Twelve spin-polarized electrons on Haldane's sphere at 2l = 25 with Coulomb repulsion

N = 12 spin-polarized electrons share the 26 orbitals of one Landau level on a sphere, a finite shell with l = 25/2. That is the value 2l = 2 N + 1 of the anti-Pfaffian ν = 1/2 state. With n_m the number of pairs of angular momentum 2l − m (m odd), and Haldane's pseudopotentials V_m as coefficients,
H = 0.4641 n₁ + 0.296 n₃ + 0.2381 n₅ + 0.2072 n₇ + 0.1878 n₉ + 0.1744 n₁₁ + 0.1649 n₁₃ + 0.1579 n₁₅ + 0.1527 n₁₇ + 0.149 n₁₉ + 0.1464 n₂₁ + 0.1449 n₂₃ + 0.1442 n₂₅.
These are the rounded values for 1/r (in units of e²/εℓ) in the n = 0 Landau level, with r the chord in magnetic lengths ℓ and radius √(25/2). There is no neutralizing background. Bound the ground-state energy E.

Bounds are rounded outwards (lower ones down, upper ones up), and the certificate's constant down. Gaps come from the printed numbers.

The 13 numbers n_m ≥ 0 sum to 66. Spread evenly over the pair states they give 16.023, the mean energy of all 9,657,700 states. The occupations 10000111111000000001111100 of the L_z orbitals give E ≤ 15.158. An unrestricted determinant (0.2 s) gives E ≤ 15.027. The best vector in 194,668 occupation states (31 s) gives E ≤ 14.779. Gaps to the best upper bound are given as shares of the 1.244 gained below that mean.

Minimizing ⟨H⟩ over mean n_m, under conditions that every state obeys, bounds E from below. The rank-k density multipole has the square G_k = 12 + 2 Σ R_k(m) n_m ≥ 0, where the 6j symbol in R_k(m) = 26(−1)^m{25/2 25/2 25−m; 25/2 25/2 k} makes it a polynomial in x = (25 − m)(26 − m)/337.5 − 1: R₁ = x, R₂ = (675 x² + 2 x − 225)/448.
With G₁ alone, the minimum 13.031 has n₇ ≈ 32.83 and n₉ ≈ 33.17, where R₁ ≈ 0.013, −0.194 and G₁ = 0. Dually, with rounded multipliers, every V_m ≥ 0.2059 + 0.0935 R₁, and Σ R_k n_m ≥ −6, so E ≥ 66·0.2059 − 6·0.0935 ≥ 13.028.
With G₁ and G₂ alone, the minimum 13.893 has n₅ ≈ 39.07, n₇ ≈ 11.23 and n₂₅ ≈ 15.70, where R₂ ≈ −0.411, −0.502, 1.000 and G₁ = G₂ = 0. Dually, again with rounded multipliers, every V_m ≥ 0.2247 + 0.1187 R₁ + 0.0381 R₂, so E ≥ 66·0.2247 − 6·0.1568 ≥ 13.889.
With G₁, …, G₃ alone, the minimum 14.362 has n₃ ≈ 16.89, n₅ ≈ 19.68, n₁₃ ≈ 4.38 and n₁₅ ≈ 25.05, where R₃ ≈ −0.442, −0.340, 0.423, 0.252 and G₁ = G₂ = G₃ = 0.
With G₁, …, G₄ alone, the minimum 14.430 has n₃ ≈ 21.47, n₅ ≈ 9.90, n₁₁ ≈ 12.82, n₁₃ ≈ 16.24 and n₂₅ ≈ 5.57, where R₄ ≈ −0.315, 0.152, −0.060, −0.341, 1.000 and G₁ = G₂ = G₃ = G₄ = 0.
Each row gives the bound, and the multipole that its minimum violates most, both from unrounded n_m.
conditions | E ≥ | gap | worst multipole | time
G_k, k ≤ 1 | 13.031 | 141% | G₂ = −51 | <1 ms
G_k, k ≤ 2 | 13.893 | 71% | G₃ = −47 | <1 ms
G_k, k ≤ 3 | 14.362 | 34% | G₄ = −17 | 1 ms
G_k, k ≤ 4 | 14.430 | 28% | G₁₁ = −16 | 1 ms
G_k, k ≤ 5 | 14.430 | 28% | G₁₁ = −16 | 2 ms
G_k, k ≤ 6 | 14.430 | 28% | G₁₁ = −16 | 2 ms
G_k, k ≤ 8 | 14.430 | 28% | G₁₁ = −16 | 2 ms
G_k, k ≤ 10 | 14.430 | 28% | G₁₁ = −16 | 3 ms
G_k, k ≤ 12 | 14.434 | 28% | G₁₄ = −1.3 | 4 ms
G_k, k ≤ 16 | 14.434 | 28% | all ≥ 0 | 5 ms
Onsager's choice, subtracting the potential's own multipole expansion, gives 12.656 (gap 171%).

A rounded certificate for the full linear program subtracts
0.0824 G₁ + 0.0457 G₂ + 0.0197 G₃ + 0.0053 G₄ + 0.0003 G₁₀ + 0.0009 G₁₁ + 0.0003 G₁₂ + 0.0001 G₁₄
from H, leaving the constant −1.85640 and pair energies ≥ 0.24672. So E ≥ 66·0.24672 − 1.85640 ≥ 14.427. The best trial state's excess of 0.352 over that sits, by unrounded values, in n₁ (55%), G₂ (14%), G₃ (13%) and G₄ (10%), with the other 8% in smaller terms. The unrounded certificate, which isn't printed, proves the stronger 14.434.

For cubic O, O†O + OO† has no three-body part, so it constrains the n_m too. Its positivity for O = a†a†a† (T1: 33 blocks up to 4×4, 60 ms) gives 14.581 (gap 16%). Adding O = a†a†a (T2: 37 blocks up to 13×13, 0.2 s) gives 14.690 (gap 7.2%). In all, 14.690 ≤ E ≤ 14.779, with the lower bound from the run with T2, whose own certificate isn't printed.

The mean n_m for m ≤ 19 at each optimum, and the structure factor from all the unrounded n_m (uncertified):
m | x | spread evenly | linear program | + T1, T2 | best trial
1 | 0.78 | 9.95 | 0 | 2.76 | 3.63
3 | 0.50 | 9.14 | 21.97 | 15.75 | 13.98
5 | 0.24 | 8.33 | 8.34 | 9.11 | 9.51
7 | 0.01 | 7.51 | 0 | 5.08 | 5.88
9 | −0.19 | 6.70 | 3.66 | 6.02 | 6.07
11 | −0.38 | 5.89 | 11.70 | 7.28 | 7.07
13 | −0.54 | 5.08 | 12.66 | 6.59 | 6.65
15 | −0.67 | 4.26 | 0.94 | 4.68 | 4.53
17 | −0.79 | 3.45 | 0 | 3.01 | 2.64
19 | −0.88 | 2.64 | 0 | 2.21 | 1.97
G_k/12 for k = 1, …, 12, linear program: 0, 0, 0, 0, 0.37, 3.65, 1.39, 0.49, 1.09, 0, 0, 0.
+ T1, T2: 0.00, 0.06, 0.16, 0.33, 1.04, 1.85, 1.20, 0.87, 0.62, 0.43, 0.31, 0.27.
Best trial: 0.00, 0.09, 0.19, 0.55, 0.89, 1.74, 0.95, 0.86, 0.65, 0.50, 0.40, 0.36.

Adding ⟨H⟩ ≤ 14.779 and extremizing each quantity proves that every ground state has 2.61 ≤ ⟨n₁⟩ ≤ 4.12, 11.92 ≤ ⟨n₃⟩ ≤ 17.05, 8.13 ≤ ⟨G₆⟩ ≤ 30.22 and G₁ ≤ 0.930. As L(L + 1) = 168.75 G₁, its angular momentum is L ≤ 12, out of a possible 84.